Certified correlations of the spin-3/2 Heisenberg bond-alternating chain

Each cell n ∈ ℤ has spins aₙ and bₙ of length 3/2 (ħ = 1), and

H = Σₙ [aₙ·bₙ + 0.5 bₙ·aₙ₊₁].

Bound the mean of O = bₙ·aₙ₊₁, averaged over n, in every ground state, and then other correlations.

Bounds are rounded outwards (lower ones down, upper ones up). Widths come from the printed bounds.

The spectrum of O runs from −3.75 to 2.25. A matrix-product state of bond dimension χ = 48 has energy at most U = −4.3639 per cell. A ground state of H is a trial state for H + tΣₙO, so if that operator's energy is at least L(t), then t⟨O⟩ ≥ L(t) − U.

For t = 1, that operator is the sum of the translates of

K = a₁·b₁ + 1.5 b₁·a₂.

The lowest sectors of K begin at −(35 + 4√7)/8 ≈ −5.698 for total spin ½, −7.5531 for 3/2 and −4.482 for 5/2. So ⟨O⟩ ≥ (−7.554 + 4.3639)/1 ≥ −3.191.

For t = −0.25, take

K = a₁·b₁ + 0.25 b₁·a₂.

The lowest sectors of K begin at −(35 + 4√13)/16 ≈ −3.089 for total spin ½, −4.0184 for 3/2 and −2.670 for 5/2. So ⟨O⟩ ≤ (−4.019 + 4.3639)/(−0.25) ≤ −1.379.

Averaged over translations, any state's density matrix on the consecutive sites a₁, b₁, a₂, b₂, a₃, b₃ (written a₁…b₃) has equal marginals on its first and last four spins. Minimizing the energy over all such matrices, at round values of t picked with hindsight from the optimization below, gives:

t | L(t) | ⟨O⟩
−0.5 | −3.751 | ≤ −1.225
−0.2 | −4.0253 | ≤ −1.693
−0.1 | −4.2257 | ≤ −1.382
0.2 | −4.9608 | ≥ −2.985
0.5 | −5.798 | ≥ −2.869
1 | −7.310 | ≥ −2.947

With t optimized for each side, and shown rounded, the interval closes as follows. Each row rests on separate certificates, which are not printed. Widths are fractions of the operator's spectral range.

best cluster tried of each length, by L(0) | L(0) | best t (lower, upper) | ⟨O⟩ | width | time
a₁b₁a₂ | −4.591 | 0.99, −0.3315 | −3.190 to −1.459 | 29% | 0.2 s
a₁…b₂ | −4.591 | 0.987, −0.3315 | −3.190 to −1.459 | 29% | 0.3 s
a₁…a₃ | −4.454 | 0.4479, −0.2248 | −2.866 to −1.700 | 19% | 0.3 s
a₁…b₃ | −4.454 | 0.448, −0.2248 | −2.866 to −1.700 | 19% | 1 s

Without any U, a₁…b₃ allows −3.75 to 2.25; with U = −3.37499 (χ = 1), −3.539 to 0.664; with U = −4.128 (χ = 2), −3.177 to −0.895; with U = −4.318 (χ = 4), −2.955 to −1.511.

The same method bounds other means. The last two columns, from the density matrix that gives L(0) and from the trial state, are uncertified.

operator | spectral range | proved on a₁…b₃ | width | at L(0) | trial state
aₙ·bₙ | 6 | −3.514 to −2.931 | 9.7% | −3.261 | −3.219
bₙ·aₙ₊₁ | 6 | −2.866 to −1.700 | 19% | −2.385 | −2.290
(aₙ·bₙ)² | 13.5 | 9.400 to 12.561 | 23% | 11.066 | 10.803
(bₙ·aₙ₊₁)² | 13.5 | 5.867 to 9.230 | 25% | 7.532 | 7.174
aₙ·aₙ₊₁ | 6 | 1.409 to 2.170 | 13% | 1.890 | 1.710
aₙ·bₙ₊₁ | 6 | −2.421 to −1.210 | 20% | −1.883 | −1.528
bₙ·aₙ₊₂ | 6 | −2.421 to −0.928 | 25% | −1.883 | −1.319
aₙ·aₙ₊₂ | 6 | 0.793 to 2.170 | 23% | 1.890 | 1.144

These averages over n have consequences. The spins aₙ and bₙ are entangled for at least some n, as −2.931 < −2.25, the limit for separable states.